Adsorbed layer on the triangular lattice, with V₁, V₂, V₄ and V₅

The infinite triangular lattice consists of the integer points (x, y), with metric R² = x² + xy + y². Each site has an occupation n = 0 or 1, and H = Σ V nᵢnⱼ, counting each pair once, with couplings labelled by symmetry class. The particles model adatoms on the fcc hollow sites of a (111) face, ignoring any lower symmetry of the substrate.

class | R² | example | pairs per site
1 | 1 | (0,0) to (1,0) | 3
2 | 3 | (0,0) to (1,1) | 3
4 | 7 | (0,0) to (2,1) | 6
5 | 9 | (0,0) to (3,0) | 3

Bound the least energy per site E₀ at each coverage θ from 0 to 1/2, for (V₁, V₂, V₄, V₅) = (10, 4, 1, 1), (8, 1, 2, −1) and (12, −1, −3, 1).

With spatial averages θ = ⟨n⟩ and P = ⟨nᵢnⱼ⟩, the energy per site is E = 3V₁P₁ + 3V₂P₂ + 6V₄P₄ + 3V₅P₅. An inequality that holds in every state of a small cluster can be averaged over all the cluster's symmetry images. That makes it a linear constraint on these moments in any configuration, periodic or not. Below, a, b, c, … are the values on a cluster's sites, in order, and brackets give the classes of their pairs. Coexisting domains of two structures attain the chord between their points (θ, E). Kanamori's method proves a chord to be E₀ by writing E minus the chord as a sum of nonnegative terms.

For (10, 4, 1, 1), E = 30P₁ + 12P₂ + 6P₄ + 3P₅. A search of periodic cells suggests these structures, with moments (θ, P₁, P₂, P₄, P₅):
I: the empty lattice; (0, 0, 0, 0, 0); E = 0
II: particles only at (0,0), with periods (2,0), (0,2) (4-site 2×2 cell); (1/4, 0, 0, 0, 0); E = 0
III: particles only where y ≡ 0 mod 2 (2-site cell); (1/2, 1/6, 1/6, 1/6, 1/6); E = 17/2

Chord I–II is exact, as E = 30P₁ + 12P₂ + 6P₄ + 3P₅ ≥ 0.
On the rhombus a (1,−1), b (−1,0), c (2,0), d (0,1) [ab, ac, ad, bd, cd in class 2; bc in 5], the integer N = a+b+c+d has ⟨N⟩ = 4θ and ⟨N²⟩ = 4θ + 10P₂ + 2P₅, so (N−1)(N−2) ≥ 0 gives L₁ = 1 − 4θ + 5P₂ + P₅ ≥ 0.
On the parallelogram a (0,−1), b (−1,0), c (2,0), d (1,1) [ab, cd in 1; ac, ad, bd in 4; bc in 5], N = a+b+c+d has ⟨N⟩ = 4θ and ⟨N²⟩ = 4θ + 4P₁ + 6P₄ + 2P₅, so (N−1)(N−2) ≥ 0 gives L₂ = 1 − 4θ + 2P₁ + 3P₄ + P₅ ≥ 0.
On the centred triangle a (1,−1), b (−1,0), c (0,0), d (0,1) [ac, bc, cd in 1; ab, ad, bd in 2], N = a+b+c+d has ⟨N⟩ = 4θ and ⟨N²⟩ = 4θ + 6P₁ + 6P₂, so (N−1)(N−2) ≥ 0 gives L₃ = 1 − 4θ + 3P₁ + 3P₂ ≥ 0.
On the rhombus a (0,0), b (1,0), c (0,1), d (1,1) [ab, ac, bc, bd, cd in 1; ad in 2], N = a+b+c+d has ⟨N⟩ = 4θ and ⟨N²⟩ = 4θ + 10P₁ + 2P₂, so (N−1)(N−2) ≥ 0 gives L₄ = 1 − 4θ + 5P₁ + P₂ ≥ 0.
Chord II–III is exact, as E − (34θ − 17/2) = L₁ + 2L₂ + (3/4)L₃ + (19/4)L₄ ≥ 0.

So at chemical potential μ the ground state has θ = 1/4 for 0 < μ < 34. A linear program at fixed θ also bounds E₀, starting from the range that the one-site moment leaves each term alone (Fréchet's inequalities). The table gives its bound at the θ of II and III as larger clusters are admitted, and the worst gap there, relative to the 17/4 by which III beats a random arrangement with the same θ, which has E = 51/4.

θ | 1/4 | 1/2 | gap
each term alone (Fréchet) | 0 | 0 | 200%
plus L on ≤ 4 sites | 0 | 17/2 | 0

For (8, 1, 2, −1), E = 24P₁ + 3P₂ + 12P₄ − 3P₅. The candidates are:
I: θ = 0, E = 0
IV: particles only at (0,0), with periods (3,0), (0,3) (9-site 3×3 cell); (1/9, 0, 0, 0, 1/9); E = −1/3
V: particles only at (0,0), (1,1), with periods (3,0), (0,3) (9-site 3×3 cell); (2/9, 0, 1/9, 0, 2/9); E = −1/3
VI: particles only where x − y ≡ 0 mod 3 (3-site √3×√3 cell); (1/3, 0, 1/3, 0, 1/3); E = 0
VII: particles only at (0,0), (2,0), (0,1), (1,2), with periods (3,0), (0,3) (9-site 3×3 cell); (4/9, 1/9, 1/3, 1/9, 4/9); E = 11/3
VIII: vacancies only at (0,0), (2,0), (0,1), (1,2), with periods (3,0), (0,3) (9-site 3×3 cell); (5/9, 2/9, 4/9, 2/9, 5/9); E = 23/3

On (0,0), (3,0) [in class 5], L₅ = ⟨a(1−b)⟩ = θ − P₅ ≥ 0.
Chord I–IV is exact, as E + 3θ = 3L₅ + 24P₁ + 3P₂ + 12P₄ ≥ 0.
On a (1,−1), b (2,−1), c (0,0), d (1,0), e (2,0), f (0,1), g (1,1), k (2,1), l (0,2), m (1,2), add these lines, whose means follow the arrows:
  6(a + m) − 2(b + c + d + e + f + g + k + l) → −4θ
  8(ad + gm) + 2(bd + be + cd + cf + de + df + dg + eg + ek + fg + fl + gk + gl) → 42P₁
  2(bc + bg + cg + dk + dl + ef + kl) + ae + af + em + fm → 18P₂
  2(ak + al + bl + bm + ck + cm) → 12P₄
  −14am → −14P₅
  2(bf + bk + ce + cl + el + fk) − 6(ag + dm) → 0, in a further class 3, with R² = 4
Over 2¹⁰ states the least sum is −2, so L₆ = 1 − 2θ + 21P₁ + 9P₂ + 6P₄ − 7P₅ ≥ 0.
Chord IV–V is exact, as E + 1/3 = (2/3)L₅ + (1/3)L₆ + 17P₁ + 10P₄ ≥ 0.
On a (0,0), b (2,0), c (3,0), d (0,1), e (1,1), f (2,1), g (0,2) [ad, bc, be, bf, cf, de, dg, ef, eg in 1; ae, bd, ce, fg in 2; ab, ag, bg, df in 3; af, cd, cg in 4; ac in 5], N = b+2c+d+e+f+g−a has ⟨N⟩ = 6θ and ⟨N²⟩ = 10θ + 18P₁ + 6P₂ + 6P₄ − 4P₅, so (N−1)(N−2) ≥ 0 gives L₇ = 1 − 4θ + 9P₁ + 3P₂ + 3P₄ − 2P₅ ≥ 0.
Chord V–VI is exact, as E − (3θ − 1) = L₅ + L₇ + 15P₁ + 9P₄ ≥ 0.
On (3,0), (0,1), (1,3) [all pairs in class 4], (a+b+c−1)(a+b+c−2) ≥ 0 gives L₈ = 1 − 3θ + 3P₄ ≥ 0.
On (0,0), (1,0), (0,1) [all pairs in class 1], (a+b+c−1)(a+b+c−2) ≥ 0 gives L₉ = 1 − 3θ + 3P₁ ≥ 0.
On the sites of L₇, N = b+2c+d+e+f+g−a has ⟨N⟩ = 6θ and ⟨N²⟩ = 10θ + 18P₁ + 6P₂ + 6P₄ − 4P₅, so (N−2)(N−3) ≥ 0 gives L₁₀ = 3 − 10θ + 9P₁ + 3P₂ + 3P₄ − 2P₅ ≥ 0.
Chord VI–VII is exact, as E − (33θ − 11) = L₅ + 3L₈ + 5L₉ + L₁₀ ≥ 0.
On the sites of L₆, add:
  3(a + m) − 8(b + c + d + e + f + g + k + l) → −58θ
  8(ad + gm) + 2(bd + be + cd + cf + de + df + dg + eg + ek + fg + fl + gk + gl) + ab + ac + km + lm → 46P₁
  2(bc + bg + cg + dk + dl + ef + kl) + ae + af + em + fm → 18P₂
  2(bl + ck) + ak + al + bm + cm → 8P₄
  −14am → −14P₅
  2(bf + bk + ce + cl + el + fk) − 6(ag + dm) → 0, in class 3
Over 2¹⁰ states the least sum is −20, so L₁₁ = 10 − 29θ + 23P₁ + 9P₂ + 4P₄ − 7P₅ ≥ 0.
Chord VII–VIII is exact, as E − (36θ − 37/3) = (2/3)L₅ + (32/9)L₈ + (49/9)L₉ + (1/3)L₁₁ ≥ 0.
So θ = 1/9 for −3 < μ < 0, θ = 2/9 for 0 < μ < 3, θ = 1/3 for 3 < μ < 33 and θ = 4/9 for 33 < μ < 36.

For (12, −1, −3, 1), E = 36P₁ − 3P₂ − 18P₄ + 3P₅. The candidates are:
I: θ = 0, E = 0
IX: particles only where 2x − y ≡ 0 mod 7 (7-site √7×√7 cell); (1/7, 0, 0, 1/14, 0); E = −9/7
X: particles only where x − y ≡ 0 mod 4 (4-site cell); (1/4, 0, 1/12, 1/12, 0); E = −7/4
XI: particles only at (0,0), (3,0), (1,1), (1,2), (3,2), (2,3), with periods (4,0), (0,4) (16-site 4×4 cell); (3/8, 1/16, 3/16, 3/16, 1/16); E = −3/2
XII: particles only where x − y ≡ 0, 1 mod 4 (4-site cell); (1/2, 1/6, 1/3, 1/3, 1/6); E = −1/2

On a (−1,−1), b (0,0), c (1,0), d (0,1) [bc, bd, cd in 1; ab in 2; ac, ad in 4], N = b+c+d−a has ⟨N⟩ = 2θ and ⟨N²⟩ = 4θ + 6P₁ − 2P₂ − 4P₄, so N(N−1) ≥ 0 gives L₁₂ = θ + 3P₁ − P₂ − 2P₄ ≥ 0.
Chord I–IX is exact, as E + 9θ = 9L₁₂ + 9P₁ + 6P₂ + 3P₅ ≥ 0.
On a (0,0), b (1,0), c (2,0), d (−1,1), e (0,1), f (1,1), g (2,1), k (0,2), l (1,2), add:
  3(a + d) − 2(b + c + e + f + g + k + l) → −8θ
  5(cf + cg + fg + fl + gl) + 3ad + 2(bc + be + bf + ef + ek + fk + kl) → 42P₁
  5cl + 2(bg + bk + ce + el + gk) − 3af → 12P₂
  −3(ag + al + cd + dl) → −12P₄
  −3dg → −3P₅
  2(bl + ck + eg) − 3(ac + df) → 0, in class 3
Over 2⁹ states the least sum is −2, so L₁₃ = 2 − 8θ + 42P₁ + 12P₂ − 12P₄ − 3P₅ ≥ 0.
Chord IX–X is exact, as E − (−(13/3)θ − 2/3) = 7L₁₂ + (1/3)L₁₃ + P₁ + 4P₅ ≥ 0.
On the centred triangle a (0,0), b (3,0), c (1,1), d (0,3) [ac, bc, cd in 2; ab, ad, bd in 5], N = a+b−c+d has ⟨N⟩ = 2θ and ⟨N²⟩ = 4θ − 6P₂ + 6P₅, so N(N−1) ≥ 0 gives L₁₄ = θ − 3P₂ + 3P₅ ≥ 0.
On a (1,−1), b (2,−1), c (3,−1), d (0,0), e (1,0), f (2,0), g (3,0), k (−1,1), l (0,1), m (1,1), o (2,1), p (3,1), r (−1,2), s (0,2), t (1,2), u (2,2), v (−1,3), w (0,3), β (1,3), add:
  −(b + d + e + f + g + l + o + r + s + t + u + w) → −12θ
  3(ef + el + em + fm + fo + lm + ls + mo + ms + mt + ot + st) + 2(be + bf + de + dl + fg + go + lr + ou + rs + sw + tu + tw) + ab + ad + ae + bc + cf + cg + dk + gp + kl + kr + op + pu + rv + sv + tβ + uβ + vw + wβ → 78P₁
  2(bd + bg + dr + gu + rw + uw) − 2(bm + dm + gm + mr + mu + mw) → 0, in class 2
  −(ao + as + cl + ct + ep + ev + fk + fβ + kt + lβ + ov + ps) − 2(bs + bt + do + dt + eu + ew + fr + fw + gl + gs + lu + or) → −36P₄
  br + bu + dg + dw + gw + ru → 6P₅
Over 2¹⁹ states the least sum is −6, so L₁₅ = 1 − 2θ + 13P₁ − 6P₄ + P₅ ≥ 0.
Chord X–XI is exact, as E − (2θ − 9/4) = (9/4)L₁₂ + (1/4)L₁₄ + (9/4)L₁₅ ≥ 0.
On a (1,−1), b (0,0), c (1,0), d (3,0), e (0,1), f (1,1), g (2,1), k (0,2) [ab, ac, bc, be, ce, cf, dg, ef, ek, fg, fk in 1; ae, bf, cg, ck, df, gk in 2; af, bk, cd, eg in 3; ad, ag, ak, bg, de, dk in 4; bd in 5], N = a+b+c−d+e+f−g+k has ⟨N⟩ = 4θ and ⟨N²⟩ = 8θ + 18P₁ − 8P₄ − 2P₅, so (N−1)(N−2) ≥ 0 gives L₁₆ = 1 − 2θ + 9P₁ − 4P₄ − P₅ ≥ 0.
On a (0,−1), b (2,−1), c (−1,0), d (0,0), e (1,0), f (2,0), g (−1,1), k (1,1), add:
  a + b + g + k − 2(c + f) − 3(d + e) → −6θ
  4(cd + ef) + 3de + 2(ac + bf + cg + fk) + ad + be + dg + ek → 23P₁
  2(ag + bk) − (ae + bd + dk + eg) → 0, in class 2
  −2(af + ak + bc + bg + ck + fg) → −12P₄
  cf → P₅
  2(ce + df) − 2(ab + gk) → 0, in class 3
Over 2⁸ states the least sum is −3, so L₁₇ = 3 − 6θ + 23P₁ − 12P₄ + P₅ ≥ 0.
Chord XI–XII is exact, as E − (8θ − 9/2) = L₁₄ + (9/8)L₁₆ + (9/8)L₁₇ ≥ 0.
So θ = 1/7 for −9 < μ < −13/3, θ = 1/4 for −13/3 < μ < 2 and θ = 3/8 for 2 < μ < 8. At θ = 1/2 the linear program's bound, with Fréchet's inequalities always kept, drops from −1/2 to −5/6 without L₁₄ and −5/4 without L₁₇. No other single L matters there.

The searches whose results were kept took 3 s.